Moment hierarchy for the spin-1/2 anisotropic XY model on a bond-depleted simple cubic lattice, J = (1, 1, 0.5), η = 0.25

Spins 1/2 with Pauli matrices X, Y, Z sit on an infinite simple cubic lattice with 1/12 of its bonds removed. Its 3D cell has four sites (A1, A2, B1, B2), and B1(1,0,0) is B1 shifted by (1,0,0) cells. Each cell's eleven bonds form three symmetry classes:
class 1, J₁ = 1: A1–B1, A1–B1(1,0,0), A1–B2(0,1,0), A1–B2(1,1,0), A2–B1(0,0,−1), A2–B1(1,0,−1), A2–B2, A2–B2(1,0,0) (making sheets)
class 2, J₂ = 1: B1–B2 (making dimers)
class 3, J₃ = 0.5: A1–A2, A1–A2(0,1,1) (making chains)
H = Σ J (XᵢXⱼ + η YᵢYⱼ) counts each bond once, with η = 0.25. Bound the ground-state energy per site, e.

Bounds and proved ranges are rounded outwards (lower ends down, upper ends up). Gaps and percentages come from the printed numbers.

Let x₁, x₂, x₃ be the means of ⟨XX⟩ over each class and y₁, y₂, y₃ those of ⟨YY⟩ over each class. Then e = 2x₁ + 0.25 x₂ + 0.25 x₃ + 0.5 y₁ + 0.0625 y₂ + 0.0625 y₃. Squares give a first bound. Products are symmetrized, so that anticommuting strings cancel, and a string outside H is bounded by ±1.
Call A1 site 0 and B1, B1(1,0,0), B2(0,1,0), B2(1,1,0), A2, A2(0,1,1) sites 1 to 6, with T₁ = X₀X₁+X₀X₂+X₀X₃+X₀X₄, T₂ = X₀X₅+X₀X₆, T₃ = Y₀Y₁+Y₀Y₂+Y₀Y₃+Y₀Y₄ and T₄ = Y₀Y₅+Y₀Y₆. For V = 5.3 + T₁ + 0.5 T₂ + 0.3 T₃ + 0.1 T₄,
  0 ≤ V² = 28.09 + 10.6 T₁ + 5.3 T₂ + 3.18 T₃ + 1.06 T₄ + T₁² + T₁T₂ + 0.6 T₁T₃ + 0.2 T₁T₄ + 0.25 T₂² + 0.3 T₂T₃ + 0.1 T₂T₄ + 0.09 T₃² + 0.06 T₃T₄ + 0.01 T₄².
On average T₁ = 4x₁, T₂ = 2x₃, T₃ = 4y₁, T₄ = 2y₃, T₁² ≤ 16, T₁T₂ ≤ 8, T₁T₃ ≤ 4, T₁T₄ = 0, T₂² ≤ 4, T₂T₃ = 0, T₂T₄ ≤ 2, T₃² ≤ 16, T₃T₄ ≤ 8 and T₄² ≤ 4, so 42.4 x₁ + 10.6 x₃ + 12.72 y₁ + 2.12 y₃ ≥ −57.65.
Call B1 site 0 and A1, A1(−1,0,0), A2(0,0,1), A2(−1,0,1), B2 sites 1 to 5, with T₁ = X₀X₁+X₀X₂+X₀X₃+X₀X₄, T₂ = X₀X₅, T₃ = Y₀Y₁+Y₀Y₂+Y₀Y₃+Y₀Y₄ and T₄ = Y₀Y₅. For V = 4.8 + 0.9 T₁ + T₂ + 0.2 T₃ + 0.2 T₄,
  0 ≤ V² = 23.04 + 8.64 T₁ + 9.6 T₂ + 1.92 T₃ + 1.92 T₄ + 0.81 T₁² + 1.8 T₁T₂ + 0.36 T₁T₃ + 0.36 T₁T₄ + T₂² + 0.4 T₂T₃ + 0.4 T₂T₄ + 0.04 T₃² + 0.08 T₃T₄ + 0.04 T₄².
On average T₁ = 4x₁, T₂ = x₂, T₃ = 4y₁, T₄ = y₂, T₁² ≤ 16, T₁T₂ ≤ 4, T₁T₃ ≤ 4, T₁T₄ = 0, T₂² = 1, T₂T₃ = 0, T₂T₄ ≤ 1, T₃² ≤ 16, T₃T₄ ≤ 4 and T₄² = 1, so 34.56 x₁ + 9.6 x₂ + 7.68 y₁ + 1.92 y₂ ≥ −47.04.
Multiplying by 0.02358 and 0.02604 and adding gives e ≥ −2.58431 + R, with the remainder R = 0.10027 x₁ + 0.00002 x₂ + 0.00006 x₃ + 0.00008 y₁ + 0.01251 y₂ + 0.01252 y₃ (rounded away from zero). Since x₁ ≥ −1, x₂ ≥ −1, x₃ ≥ −1, y₁ ≥ −1, y₂ ≥ −1 and y₃ ≥ −1, R ≥ −0.12546. So e ≥ −2.7098.

Any state bounds e from above. These repeat a unit along the given cell vectors, perhaps with commuting or disjoint gates on top, so that interval arithmetic can evaluate them on the infinite lattice.
optimized unit | repeated by | e ≤
eight unentangled spins | (1,0,0) (0,1,1) (0,1,−1) | −2.5 + 10⁻⁶
eight spins with 22 commuting gates exp(−iθSᶻSᶻ), one a bond, in local axes | (1,0,0) (0,1,1) (0,1,−1) | −2.5092
one 16-site cluster | (2,0,0) (1,1,−1) (0,1,1) | −2.5056
one 16-site cluster joined by four 4-site gates | (1,1,1) (1,−1,−1) (0,1,−1) | −2.5085

The matrix ⟨P†Q⟩ over any list of operators is positive semidefinite in every state. A ground state averaged over symmetries keeps its energy, so entries can be equated under translations and 8 point operations, and many vanish or coincide by spin symmetries and time reversal. Optimizing over the remaining entries, or moments, is a semidefinite program, whose dual certificate is verified in interval arithmetic. Lists are centred on A1 and B1, with 1 included, and reach is the sum of an operator's sites' distances from the centre, in bonds. For example, with A1, B1, A2, B1(1,0,0) as sites 0 to 3, the matrix's real part includes
P \ Q | X₀ | X₁ | X₂ | iZ₀Y₂ | iZ₀Y₃
X₀ | 1 | x₁ | x₃ | y₃ | y₁
X₁ | x₁ | 1 | ⟨X₁X₂⟩ | 0 | 0
X₂ | x₃ | ⟨X₁X₂⟩ | 1 | −⟨Z₀Z₂⟩ | 0
iZ₀Y₂ | y₃ | 0 | −⟨Z₀Z₂⟩ | 1 | ⟨Y₂Y₃⟩
iZ₀Y₃ | y₁ | 0 | 0 | ⟨Y₂Y₃⟩ | 1

rung | operators added (how many at each centre) | moments | e ≥ | relative gap to −2.5092 | seconds
1 | X, Y, Z to reach 1 (21+18); H's own bond strings to reach 1 (12+10) | 36 | −2.5770 | 2.7% | <0.1
2 | X, Y, Z to reach 3 (189+177); H's own bond strings to reach 3 (64+58) | 879 | −2.5770 | 2.7% | 0.6
3 | other Pauli strings on bonds to reach 1 (42+35) | 987 | −2.5107 | 0.060% | 0.9
4 | X, Y, Z to reach 5 (693+681); other Pauli strings on bonds to reach 3 (224+203) | 3885 | −2.5102 | 0.040% | 43

Starting from rung 3's −2.5107, each group of operators is either dropped or extended by one shell, and the extensions' gains were used to choose rung 4:
operators | e ≥ if dropped | next reach (how many) | moments | e ≥ if extended
X, Y, Z | −2.5190 | 4 (387+375) | 1488 | −2.5104
H's own bond strings | −2.5107 | 5 (212+186) | 2622 | −2.5107
other Pauli strings on bonds | −2.5770 | 3 (224+203) | 2610 | −2.5104
Dropping other Pauli strings on bonds costs most, 0.0663 or 4420% of that rung's gap.

Rung 4 raises the −2.7098 worked out above to −2.5102, with a separate certificate that isn't printed. So −2.5102 ≤ e ≤ −2.5092. Diagonalizing 16 sites with periods (1,1,1) (1,−1,−1) (0,1,−1) gives an uncertified −2.5093. Minimizing and maximizing a mean under rung 3 and e ≤ −2.5092 bounds it too.
symmetry-averaged mean | rung 4, uncertified | best trial state | proved range
x₁ | −0.996 | −0.996 | ≤ −0.991
x₂ | −0.996 | −0.996 | ≤ −0.989
x₃ | −0.995 | −0.996 | not run
y₁ | −0.035 | −0.031 | not run
y₂ | −0.034 | −0.031 | not run
y₃ | −0.016 | −0.014 | −0.043 to 0.011
XX on A1–B2 (2 steps) | 0.995 | not run | 0.988 to 0.998
XX on A1–A1(1,0,0) (2 steps) | 0.995 | not run | ≥ 0.988
XX on A1–A1(0,1,0) (3 steps) | −0.995 | not run | ≤ −0.987
XX on A1–A1(0,0,1) (3 steps) | −0.995 | not run | not run
XX on A1–A2(0,−1,0) (4 steps) | 0.995 | not run | not run

At other values of η, rung 3 and a state with commuting gates, its repeating unit and angles chosen afresh for each row, give these bounds, beside some of the rung's uncertified means:
η | e ≥ | e ≤ | relative gap | y₁ | y₂ | y₃ | XX on A1–B2
−0.35 | −2.5212 | −2.5179 | 0.13% | 0.05 | 0.05 | 0.03 | 0.99
−0.15 | −2.5039 | −2.5033 | 0.024% | 0.02 | 0.02 | 0.01 | 1.00
0.05 | −2.5005 | −2.5003 | 0.0080% | −0.01 | −0.01 | −0.004 | 1.00
0.45 | −2.5356 | −2.5296 | 0.24% | −0.07 | −0.07 | −0.03 | 0.98
0.65 | −2.5782 | −2.5614 | 0.66% | −0.11 | −0.11 | −0.06 | 0.95
1.05 | −2.8556 | −2.7611 | 3.4% | −0.75 | −0.74 | −0.71 | 0.30